One qubit and two modes with rotating-wave and transverse coupling

With Pauli matrices X, Y, Z and untruncated oscillators a and b, in units of a's quantum,
H = 0.5Z + a†a + 0.5b†b + [(0.8X − 0.8iY)a† + h.c.] + 0.5X(b + b†).
Bound the ground energy E from below, by sums of squares and by constraints on the ground state's moments.

Bounds are rounded outwards (lower ones down, upper ones up). Gaps and percentages come from the printed numbers, unless stated otherwise.

H is real and commutes with Z(−1)^(a†a + b†b). A Ritz state with up to 12 quanta gives E ≤ −1.36660, which is S ≈ 0.867 below the uncoupled level at −0.500. Dropping the squares A†A with A = 0.8X − 0.8iY + a and 0.5A†A with A = X + b leaves −1.78 − 0.78Z, so E ≥ −2.5600, a gap of 1.4 S.

Any other squares A†A may be dropped too, if what remains acts on the qubit alone. Letting A combine a, a†, b, b† and qubit operators of the same symmetry gives −1.8893, closing 56% of that gap. Further terms in A, the best pair first:
Za and Za†: −1.4588, 92% closed (in their place, the pair with Zb would reach about −1.6212).
Zb and Zb†: −1.4235, 95% closed.

Pruned and rounded, such a certificate is H = R + Σ Qᵢⱼvᵢ†vⱼ, with Q positive semidefinite and given by its lower triangle:
v = (X, iY, a, a†, b, b†, Za, Za†),
Q = [0.93; −0.16, 0.35; 0.24, −0.11, 0.28; 0.16, 0.04, 0.05, 0.08; 0.39, −0.01, −0.04, 0, 0.44; 0.11, −0.01, 0, 0.04, 0, 0.06; −0.39, 0.35, −0.09, −0.03, −0.06, −0.09, 0.51; 0.26, 0.05, 0.03, 0.09, 0.09, 0.06, −0.05, 0.13].
Expanding reproduces H's terms with oscillators, for example:
Xa: 0.24 + 0.16 + 0.35 + 0.05 = 0.8
iYa: 0.39 + 0.26 + 0.11 + 0.04 = 0.8
Xb: 0.39 + 0.11 = 0.5
a†a: 0.28 + 0.08 + 0.51 + 0.13 = 1
b†b: 0.44 + 0.06 = 0.5
iYb: 0.01 − 0.01 = 0
a²: 0.05 − 0.05 = 0
b†a: −0.04 + 0.04 = 0
Za²: 0.03 − 0.03 = 0
Za†a: −2·0.09 + 2·0.09 = 0
What remains is R = −1.55, so E ≥ −1.55. This short version closes 85% of the first gap.

Allowing every A that is linear in the oscillators is the same as minimizing ⟨H⟩ over moments of degree 2 with all ⟨A†A⟩ ≥ 0, and gives −1.4235. An eigenstate also has ⟨[H, O]⟩ = 0, which that optimum violates. Of the most violated cases, these four gain most, with shares from unrounded bounds:
[H, Xb] = −0.5 − 0.5Xb + iYb + 1.6(Zab − Za†b) has the mean 0.18. Imposed alone, it closes 23% of what is left.
[H, Xa] = −0.8 − 0.8Z − Xa + iYa + 1.6(Za² − Za†a) has the mean 0.21. Imposed alone, it closes 11% of what is left.
[H, iYb] = −0.5Z + Xb − 0.5iYb − 1.6(Zab + Za†b) − Zb² − Zb†b has the mean −0.27. Imposed alone, it closes 6.5% of what is left.
[H, iYa] = −0.8 − 0.8Z + Xa − iYa − 1.6(Za² + Za†a) − Zab − Zb†a has the mean −0.15. Imposed alone, it closes 2.4% of what is left.
A ground state has ⟨O†[H, O]⟩ ≥ 0 as well, since O cannot lower its energy. The cases that limit the fourth moments are
O = a²: ⟨1.6Xa†²a − 1.6iYa†²a + 2a†²a²⟩ ≤ 0.
O = ab: ⟨0.5Xa†b†a + 0.8Xa†b†b − 0.8iYa†b†b + 1.5a†b†ab⟩ ≤ 0.
O = b²: ⟨Xb†²b + b†²b²⟩ ≤ 0.

In the table O runs over the products whose commutator fits the degree, and ⟨Oᵢ†[H, Oⱼ]⟩ is a positive matrix.
constraints | moments | lower bound | gap/S | time
degree 2: squares | 17 | −1.4235 | 0.066 | 10 ms
and [H, O] | 17 | −1.3932 | 0.031 | 10 ms
and O†[H, O] | 17 | −1.3932 | 0.031 | 20 ms
degree 4: squares alone | 75 | −1.4235 | 0.066 | 40 ms
and O†[H, O] for O = a², ab, b² | 75 | −1.3748 | 0.0095 | 30 ms
and [H, O] | 75 | −1.3687 | 0.0024 | 40 ms
and O†[H, O] | 75 | −1.36678 | 2.1e-4 | 60 ms
Squares of degree 4 alone gain nothing, as their quartic terms cannot cancel. The solver's residuals are bounded with the ground state's ‖aᵏψ‖ ≤ 1.6ᵏ and ‖bᵏψ‖ ≤ 1, which follow from taking those powers for O. Maximizing ⟨H⟩ under the last row's constraints gives E ≤ −1.343 with no trial state.

With ⟨H⟩ held below the Ritz bound, the sixth row encloses these moments of the equal mixture of ground states:
moment | first row's optimum (uncertified) | proved
⟨Z⟩ | −0.033 | [−0.068, −0.057]
⟨Xa⟩ | −0.710 | [−0.64, −0.62]
⟨iYa⟩ | −0.301 | [−0.31, −0.28]
⟨Xb⟩ | −0.779 | [−0.70, −0.66]
⟨a²⟩ | 0.328 | [0.25, 0.28]
⟨a†a⟩ | 0.652 | [0.54, 0.57]
⟨b†b⟩ | 0.675 | [0.53, 0.58]